The best shape of cluster for the infinite-U Hubbard model on the two-leg ladder with flux π at n = 3/4

Spin-½ electrons move on an infinite one-dimensional lattice with sites A and B in each cell, and the operators c are projected so that no site is doubly occupied. Each cell's bonds, with the far end's cell offset in brackets, are of two types:
  α: A–A(1), with t = 1; B–B(1), with t = −1
  β (rungs): A–B, with t = 1.5
Each site has three bonds.

  H = −Σ_bonds t T_ij,

with T_ij = Σ_σ (c†_iσ c_jσ + h.c.) and n_i = n_i↑ + n_i↓. There are n = 3/4 electrons per site, or 3/2 per cell, and e is the ground-state energy per site.

Which of these clusters of seven sites gives the highest lower bound on e? Sites are named by position, so B1 is site B of cell 1.
  (a) A0 B0 A1 A2 A3 A4 A5
  (b) A0 A1 A2 B2 B3 B4 B5
  (c) A0 B0 A1 A2 A3 A4 B4
  (d) A0 B0 A1 A2 A3 B3 B4
  (e) A0 A1 B1 A2 A3 B3 A4
  (f) A0 A1 B1 B2 A3 B3 A4
  (g) A0 A1 B1 A2 B2 A3 A4
  (h) A0 B0 A1 B1 A2 A3 B3
  (i) A0 B0 A1 B1 A2 B2 A3

Bounds are rounded outwards (lower ones down, upper ones up). Gaps come from the printed numbers.

Averaging a ground state over the lattice's symmetries keeps its energy and gives equivalent terms equal means. All sites are equivalent. Symmetries may change signs of c, so within a type a hopping on a bond of opposite t counts with a minus sign. So if a cluster operator h has the same total coefficient, for each type of term, as one cell of H − μ Σ n_i, then 2e − 1.5μ = ⟨h⟩, which is at least the lowest level λ of h over all sectors of particle number and Sᶻ. Each bound has its own best μ, and a cluster's means refer to a mixture of the lowest states of h with the right density. A cell has two α bonds and one β bond, so with the sites numbered as listed, equal weights are:
cluster | bonds | shape | weight of a bond (α, β) | of a site
(a) | α 13 34 45 56 67, β 12 | path | 2/5, 1 | 2/7
(b) | α 12 23 45 56 67, β 34 | path | 2/5, 1 | 2/7
(c) | α 13 34 45 56, β 12 67 | path | 1/2, 1/2 | 2/7
(d) | α 13 34 45 67, β 12 56 | path | 1/2, 1/2 | 2/7
(e) | α 12 24 45 57, β 23 56 | tree | 1/2, 1/2 | 2/7
(f) | α 12 34 46 57, β 23 56 | path | 1/2, 1/2 | 2/7
(g) | α 12 24 35 46 67, β 23 45 | 4-ring, three dangling sites | 2/5, 1/2 | 2/7
(h) | α 13 24 35 56, β 12 34 67 | 4-ring, three dangling sites | 1/2, 1/3 | 2/7
(i) | α 13 24 35 46 57, β 12 34 56 | two 4-rings, one dangling site | 2/5, 1/3 | 2/7

Upper bounds come from trial states. Uncorrelated sites, filled at random, have energy 0. A Fermi sea with one fixed spin direction on each site (a net spin of 0.38 per site) gives e ≤ −0.5865. Matrix-product states of bond dimension 16, 40 and 100 give e ≤ −0.7004, −0.7024 and −0.7027. A gap is the distance from a lower bound to −0.7027, relative to the energy 0.7027 gained over the uncorrelated sites.

Each bound is at its best μ. N lists the particle numbers in one optimal mixture, with uncertified probabilities.
cluster | equal weights | optimized weights | gap | N | seconds
(a) | −1.0363 | −0.8290 | 18% | 5 (0.75), 6 (0.25) | 1
(b) | −1.0154 | −0.8163 | 16% | 5 (0.75), 6 (0.25) | 1
(c) | −0.8487 | −0.8240 | 17% | 5 (0.75), 6 (0.25) | 0.4
(d) | −0.8703 | −0.8163 | 16% | 5 (0.75), 6 (0.25) | 2
(e) | −0.9118 | −0.8018 | 14% | 5 (0.75), 6 (0.25) | 0.5
(f) | −0.8879 | −0.8101 | 15% | 5 (0.75), 6 (0.25) | 0.3
(g) | −0.8697 | −0.7711 | 9.7% | 5 (0.75), 6 (0.25) | 0.9
(h) | −0.8094 | −0.7819 | 11% | 5 (0.744), 6 (0.253), others (0.003) | 1
(i) | −0.7962 | −0.7531 | 7.2% | 5 (0.75), 6 (0.25) | 0.7

Cluster (i) is best either way. Here a cluster with more bonds always gives the better optimized bound. Reweighting helps (a) most, by 0.2073.

The weights of (a), at μ = 2.87, round to
  h = −0.53 T_13 − 0.64 T_34 − 0.52 T_45 − 0.27 T_56 − 0.04 T_67 − 1.5 T_12 − 1.83 n_1 − 1.37 n_2 − 0.85 n_3 − 0.85 n_4 − 0.58 n_5 − 0.23 n_6 − 0.03 n_7.
With 0, 1, 2, … electrons the lowest levels are about 0.00, −3.19, −4.82, −5.62, −5.918, −5.963, −5.962, −5.74. The proved minimum gives e ≥ [−5.9635 + 2.87 × 1.5]/2 ≥ −0.8293. A separate certificate, not shown, has less rounded coefficients, and its own minimum over all particle numbers gives −0.8290.

The weights of (g), at μ = 2.29, round to
  h = −0.38 T_12 − 0.74 T_24 + 0.45 T_35 − 0.41 T_46 − 0.02 T_67 − 0.74 T_23 − 0.76 T_45 − 0.2 n_1 − 1.26 n_2 − 0.78 n_3 − 1.3 n_4 − 0.78 n_5 − 0.24 n_6 − 0.02 n_7.
The levels are about 0.00, −2.37, −4.11, −4.69, −4.950, −4.977, −4.978, −4.58. The proved minimum gives e ≥ [−4.9783 + 2.29 × 1.5]/2 ≥ −0.7717. A separate certificate with less rounded coefficients gives −0.7711.

For (i), at μ = 2.38, h is the sum over rows of the coefficient times the average of the operators.
operators | equal share | mean at equal shares (uncertified) | optimized coefficient, rounded
T_ij on α bonds, total −2:
  T_13 | 1/5 | 0.45 | −0.42
  −T_24 | 1/5 | 0.47 | −0.39
  T_35 | 1/5 | 0.49 | −0.56
  −T_46 | 1/5 | 0.44 | −0.46
  T_57 | 1/5 | 0.30 | −0.17
T_ij on β bonds, total −1.5:
  T_12 | 1/3 | 0.45 | −0.29
  T_34 | 1/3 | 0.50 | −0.74
  T_56 | 1/3 | 0.51 | −0.47
n_i, total −4.76:
  n_1 | 1/7 | 0.76 | −0.48
  n_2 | 1/7 | 0.76 | −0.46
  n_3 | 1/7 | 0.69 | −1.18
  n_4 | 1/7 | 0.69 | −1.09
  n_5 | 1/7 | 0.68 | −0.82
  n_6 | 1/7 | 0.75 | −0.62
  n_7 | 1/7 | 0.93 | −0.11
The levels are about 0.00, −2.12, −3.60, −4.49, −4.94, −5.075, −5.078, −4.76. The proved minimum gives e ≥ [−5.0781 + 2.38 × 1.5]/2 ≥ −0.7541. A separate certificate with less rounded coefficients gives −0.7531. Equal weights let ⟨n_7⟩ exceed ⟨n_5⟩ by 0.25, and the optimum brings both to about 0.75.

The gap 0.0504 of (i) splits among the terms of H by the difference of their uncertified means (each T as on the first bond of its type):
term | coefficient per site | mean in the bound | in the best trial state | part of the gap
T_ij on α bonds | −1 | 0.420 | 0.370 | 0.050
T_ij on β bonds | −0.75 | 0.4435 | 0.4438 | −0.0002

Two shapes can share H, each adding its own λ. Pairing (i) with (a), (b), (c), (d), (e), (f), (g) or (h) gains nothing at this precision.

Result: −0.7531 ≤ e ≤ −0.7027, a gap of 7.2%. The lower bound comes from the separate certificate for cluster (i). The best mean-field energy found, −0.5865, is too high by 0.1162 to 0.1666.